Temple and Lehmann bounds for a power-law potential in the s wave

In the continuum in three dimensions, H = −∇² + V(r) (ħ = 1, mass ½), with V(r) = r⁵. Bound the lowest level E with ℓ = 0, using N-term polynomials in r times r e^(−2r) or in r² times r e^(−r²) as reduced radial functions. Errors are relative to the kinetic energy.

Bounds are rounded outwards (lower ones down, upper ones up), and Temple's parameter ρ is rounded down. Errors and the gap come from the printed numbers.

Temple's bound, E ≥ ⟨H⟩ − σ²/(ρ − ⟨H⟩) with σ² = ⟨H²⟩ − ⟨H⟩², follows from (H − E)(H − ρ) ≥ 0. It needs a ρ above ⟨H⟩ and no higher than the rest of this sector's spectrum. Interval arithmetic shows V ≥ −4.58 + 4.8841r². That harmonic potential, a constant plus b²r² with b = 2.21, adds b(4n + 3) to that constant for n nodes. It therefore has its second level at −4.58 + 2.21·7 ≈ 10.890, so take ρ = 10.89. For reference, node counting gives 4.0891593 < E < 4.0891594, with a kinetic energy near 2.92. The tables give the N-term Ritz upper bound, that state's variance and Temple bound, and Lehmann's lower bound. Brackets give errors from the middle of the node count's interval.

For u = r e^(−2r), Hu/u = 4/r − 4 + r⁵. ⟨1/r⟩ = 2 and ⟨r⁵⟩ = 315/128 ≈ 2.46094, so ⟨H⟩ ≈ 6.46094. The square is 16/r² − 32/r + 16 + 8r⁴ − 8r⁵ + r¹⁰, so ⟨H²⟩ ≈ 128.00 − 64.00 + 16.00 + 11.25 − 19.69 + 228.41 ≈ 299.97 and σ² ≈ 258.2. Temple subtracts 258.2/4.429 ≈ 58.30.
With u normalized and ru added, the matrices of 1, H and H² are S ≈ [[1, 0.75], [0.75, 0.75]], H ≈ [[6.46094, 5.92188], [5.92188, 12.0742]] and G ≈ [[299.968, 709.662], [709.662, 2590.43]]. From the unrounded entries, Ritz's equation is λ² − 42.8646λ + 229.025 ≈ 0. Lehmann's bound, the best Temple bound in the span, is the root below ρ of det(G − ρH − λ(H − ρS)), here λ² − 317.559λ − 6638.58 ≈ 0.
N | Ritz | its σ² | its Temple bound | Lehmann
1 | 6.461 (81%) | 258.2 | −51.9 (1920%) | −51.9 (1920%)
2 | 6.26 (74%) | 136.5 | −23.3 (938%) | −19.7 (815%)
3 | 5.16 (37%) | 617 | −103 (3670%) | −16.0 (688%)
4 | 4.45 (12%) | 324 | −45.9 (1710%) | −1.88 (204%)
6 | 4.333 (8.4%) | 633.6 | −92.3 (3300%) | 2.63 (50%)
8 | 4.150 (2.1%) | 143 | −17.1 (726%) | 3.20 (30%)
At N = 8 (50 ms), the Ritz state's innermost 1% of probability carries 4% of σ², and its outermost 1% carries 95%.

For u = r e^(−r²), Hu/u = 6 − 4r² + r⁵. ⟨r²⟩ = 3/4 = 0.75 and ⟨r⁵⟩ = 1.5√2/√π ≈ 1.19683, so ⟨H⟩ ≈ 4.19683. The square is 36 − 48r² + 16r⁴ + 12r⁵ − 8r⁷ + r¹⁰, so ⟨H²⟩ ≈ 36.000 − 36.000 + 15.000 + 14.362 − 19.149 + 10.151 ≈ 20.364 and σ² ≈ 2.751. Temple subtracts 2.751/6.693 ≈ 0.4110.
Adding r²u gives S ≈ [[1, 0.75], [0.75, 0.9375]], H ≈ [[4.19683, 3.14365], [3.14365, 8.04663]] and G ≈ [[20.3641, 22.061], [22.061, 132.995]]. From the unrounded entries, Ritz's equation is λ² − 19.3751λ + 63.7007 ≈ 0. Lehmann's is λ² − 34.4836λ + 120.572 ≈ 0.
N | Ritz | its σ² | its Temple bound | Lehmann
1 | 4.20 (3.8%) | 2.75 | 3.78 (11%) | 3.78 (11%)
2 | 4.20 (3.8%) | 2.76 | 3.78 (11%) | 3.94 (5.1%)
3 | 4.1013 (0.42%) | 1.03 | 3.94 (5.1%) | 4.012 (2.6%)
4 | 4.0913 (0.073%) | 0.0966 | 4.077 (0.42%) | 4.078 (0.38%)
6 | 4.08938 (0.0076%) | 0.0568 | 4.0810 (0.28%) | 4.0852 (0.14%)
8 | 4.089184 (0.00084%) | 0.00457 | 4.08851 (0.022%) | 4.08886 (0.010%)
At N = 8 (50 ms), the Ritz state's innermost 1% of probability carries 2% of σ², and its outermost 1% carries 85%. The node count's ρ = 13.42 would take Lehmann's bound to 4.089069 (0.0031%).

With ρ = 10.89, the tables give at best 4.08886 ≤ E ≤ 4.089184, a gap of 0.011%.